Ground-state phase diagram of the 3-state Potts model on the Lieb lattice

The infinite Lieb lattice consists of the integer points (x, y) with no odd coordinate (type A) or one (type B), with metric R² = x² + y². Each site has one of 3 colours s, and H = Σ J δ(sᵢ, sⱼ), counting each pair once, with couplings labelled by symmetry class.

class | R² | example | pairs per site
1 | 1 | (0,0) to (1,0), A–B | 4/3
2 | 2 | (1,0) to (0,1), B–B | 4/3
3 | 4 | (0,0) to (2,0), A–A | 2/3

Bound the ground-state energy per site, E₀, for all real J₁, J₂ and J₃.

With spatial averages P = ⟨δ(sᵢ, sⱼ)⟩, the energy per site is E = (4/3)J₁P₁ + (4/3)J₂P₂ + (2/3)J₃P₃. An inequality that holds in every state of a small cluster can be averaged over all the cluster's symmetry images. That makes it a linear constraint on these moments in any configuration, periodic or not. Below, a, b, c, … are the values on a cluster's sites, in order, and brackets give the classes of their pairs.

On the straight row a (0,0), b (1,0), c (2,0) [ab, bc in class 1; ac in 3], weights 1, −1, 1 give ⟨Σ N²⟩ = 3 − 4P₁ + 2P₃ ≥ 1, or L₁ = 1 − 2P₁ + P₃ ≥ 0. Here N is the total weight of the sites of one colour, and 3 integers with a given sum have the least Σ N² when as equal as possible.
On the right triangle a (0,0), b (1,0), c (0,1) [ab, ac in 1; bc in 2], weights −1, 1, 1 give ⟨Σ N²⟩ = 3 − 4P₁ + 2P₂ ≥ 1, or L₂ = 1 − 2P₁ + P₂ ≥ 0.
On a (0,0), b (1,0), c (2,0), d (0,1), e (2,1), f (0,2), g (1,2), k (2,2), with [ab] for δ(a, b), add these lines, whose means follow the arrows:
  [ab] + [ad] + [bc] + [ce] + [df] + [ek] + [fg] + [gk] → 8P₁
  [bd] + [be] + [dg] + [eg] → 4P₂
  [ac] + [af] + [ck] + [fk] → 4P₃
Over 3⁸ states the least sum is 2, so L₃ = −1 + 4P₁ + 2P₂ + 2P₃ ≥ 0.

These, with the obvious P₁ ≥ 0, P₂ ≥ 0, 1 − P₂ ≥ 0, P₃ ≥ 0 and 1 − P₃ ≥ 0, enclose a polytope with 10 vertices. As E is linear, its least value at a vertex bounds E₀ from below.

vertex | k with Lₖ = 0 | P₁ | P₂ | P₃ | E
I | 1, 2 | 1 | 1 | 1 | (4J₁ + 4J₂ + 2J₃)/3
II | 2 | 1/2 | 0 | 1 | (2J₁ + 2J₃)/3
III | – | 0 | 1 | 1 | (4J₂ + 2J₃)/3
IV | – | 0 | 0 | 1 | 2J₃/3
V | 1 | 1/2 | 1 | 0 | (2J₁ + 4J₂)/3
VI | 1, 2 | 1/2 | 0 | 0 | 2J₁/3
VII | 3 | 1/4 | 0 | 0 | J₁/3
VIII | – | 0 | 1 | 0 | 4J₂/3
IX | 3 | 0 | 0 | 1/2 | J₃/3
X | 3 | 0 | 1/2 | 0 | 2J₂/3

Periodic structures realize these:
I: colour 1 everywhere.
II: colour 1 where y ≡ 1 mod 2; otherwise colour 2 (3-site cell).
III: colour 1 on type A and colour 2 on type B.
IV: colour 1 at (1,0); colour 2 at (0,0); otherwise colour 3, with periods (2,0), (0,2) (3-site cell).
V: colour 1 where x + y ≡ 0 mod 4; otherwise colour 2 (6-site √2×√2 cell).
VI: colour 1 at (0,0), (1,0), (1,2); otherwise colour 2, with periods (2,2), (2,−2) (6-site √2×√2 cell).
VII: colour 1 at (0,0); colour 2 at (0,1), (0,3); otherwise colour 3, with periods (2,2), (2,−2) (6-site √2×√2 cell).
VIII: colour 1 where x + y ≡ 0 mod 4; colour 2 for 2; otherwise colour 3 (6-site √2×√2 cell).
IX: colour 1 where 2x + y ≡ 0 mod 4; colour 2 for 1, 3; otherwise colour 3 (6-site cell).
X: colour 1 where x − y ≡ 0 mod 3; colour 2 for 2; otherwise colour 3 (9-site cell).

As all 10 are realized, the bound is always exact. A realized vertex is a ground state wherever no adjacent vertex (in brackets) is lower, for example:
IV: J₁ ≥ 0 (II), J₂ ≥ 0 (III), J₃ ≤ 0 (IX).
V: J₁ + J₃ ≥ 0 (I), J₂ ≤ 0 (VI), J₁ ≤ 0 (VIII).
VI: J₁ + 2J₂ + J₃ ≥ 0 (I), J₃ ≥ 0 (II), J₂ ≥ 0 (V), J₁ ≤ 0 (VII).
VII: J₁ ≥ 0 (VI), J₃ ≥ J₁ (IX), 2J₂ ≥ J₁ (X).
VIII: J₃ ≥ 0 (III), J₁ ≥ 0 (V), J₂ ≤ 0 (X).
IX: J₃ ≥ 0 (IV), J₁ ≥ J₃ (VII), 2J₂ ≥ J₃ (X).
X: J₁ ≥ 2J₂ (VII), J₂ ≥ 0 (VIII), J₃ ≥ 2J₂ (IX).

The last table starts from the box in which each moment has its own range, and admits the Lₖ by cluster size. It counts the region's vertices and those that a structure realizes. The searches whose results were kept took 0.05 s, with candidate clusters and inequalities already listed.

inequalities | vertices | realized | relative volume
none | 8 | 4 | 1.52
up to 3 sites | 8 | 7 | 1.02
up to 8 sites | 10 | 10 | 1.00